Stark shift of 3-methylpyrrole at 60 kV/cm

Treat 3-methylpyrrole (SMILES Cc1cc[nH]c1) as a rigid rotor with principal axes a, b and c, ignoring nuclear spin. Its calculated dipole (B3LYP/def2-SVPD) is 1.29 D along the a axis and 1.04 D along the b axis. With no angular momentum about the field, a state is a function of the field's direction n = (x, y, z) in the frame (a, b, c). In GHz, with its rounded rotational constants, a coupling of 0.5034 per D·kV/cm and L = −i n×∇ on the unit sphere,

H = 8.61 L_x² + 3.32 L_y² + 2.43 L_z² − 39x − 31.4y.

Bound its lowest eigenvalue E, and how well 60 kV/cm orients the dipole. All claims are about this model, not about experiment.

Bounds, including derived ones and any figure marked "at least", are rounded outwards (lower ones down, upper ones up), and the field term's minimum is rounded down. Gaps and percentages come from the printed bounds.

The field term alone gives E ≥ −50.0696. To use the kinetic energy, take Barta's bound E ≥ min Hψ/ψ with ψ = exp(k·n). The linear part of this local energy is (5.75k_x − 39)x + (11.04k_y − 31.4)y, when k_z = 0, and the rest is −8.61(n×k)_x² − 3.32(n×k)_y² − 2.43(n×k)_z². Cancelling the linear part, with k ≈ (6.78, 2.84, 0), proves E ≥ −223, worse than before. The better choice k = (1.8, 1.1, 0) has

Hψ/ψ ≈ −28.65x − 19.256y − 2.94x² + 9.623xy − 7.873y² − 21.175z².

Add 21.18(x² + y² + z² − 1), which is zero, and complete the squares:

18.24(x + 0.2638y − 0.7854)² + 12.04(y − 0.4859)² + 0.0051z² − 35.273.

Done in exact fractions, this gives E ≥ −35.28.

From above, k = (2.2, 1.4, 0) has |⟨n⟩| = coth 2|k| − 1/(2|k|) = 0.808318, with |k| = 2.60768, and energy (0.808318/2.60768)(2.875·2.2² + 5.52·1.4² − 39·2.2 − 31.4·1.4). Hence E ≤ −32.55.

For a convergent ladder, keep the spherical harmonics up to J, and within the rest replace the field term by its minimum, about −50.0696. That lowers H and leaves only shell J + 1 coupled; higher shells lie above 2.43(J + 2)(J + 3) − 50.0696. At J = 0 the coupled levels solve E = −39²/[3(−44.32 − E)] − 31.4²/[3(−39.03 − E)], the rest of shell 1 lies at −38.14, and the bound is the least of all these.

J | lower | Ritz (upper) | gap/|E| | time
0 | −58 | 0 | 177% | 5 ms
1 | −48 | −25 | 70% | 5 ms
2 | −35.9 | −31.4 | 14% | 6 ms
3 | −32.86 | −32.56 | 0.92% | 7 ms
4 | −32.703 | −32.689 | 0.043% | 7 ms
5 | −32.69730 | −32.69693 | 0.0011% | 8 ms
6 | −32.697182 | −32.697174 | 2.4×10⁻⁵% | 10 ms
7 | −32.697181 | −32.697179 | 6.1×10⁻⁶% | 10 ms

So the exponentials miss E by 7.9% from below and 0.45% from above, and the ladder passes them at J = 3 and J = 3. Second-order perturbation theory, −(39²/5.75 + 31.4²/11.04)/3 = −117.9, is too low by at least 85. Harmonic libration about the field, with quanta 15.60 and 23.26, gives half their sum less 50.0696, or −30.64, too high by at least 2.0. Taken alone, the dipole along a gives [−25.515, −25.514] and the dipole along b gives [−15.902, −15.901]; their sum is too low by at least 8.7.

E is concave in the field, and its slope against the relative field is −√(39² + 31.4²)⟨cos⟩, for the angle between dipole and field. At 59.4 and 60.6 kV/cm it is at least −32.29437 and −33.1005, against at most −32.69717 midway. So (−32.29437 + 32.69717)/0.01 ≤ √(39² + 31.4²)⟨cos⟩ ≤ (−32.69717 + 33.1005)/0.01, and for 3-methylpyrrole ⟨cos⟩ lies in [0.8044, 0.8056]. The last Ritz state has ⟨n⟩ = (0.686, 0.432, 0), uncertified, for a dipole along (0.779, 0.627, 0). The next eigenvalue of this H, 5.75 above E without a field, lies in [−14.70461, −14.70460] by the last row's matrices, which is 17.9925 to 17.9926 above it.

Gaps and ratios use the printed bounds unless stated. Intermediate decimals and uncertified values are each rounded from full precision. The comparisons with E use the table's best bounds, which are tighter than the worked exponentials'.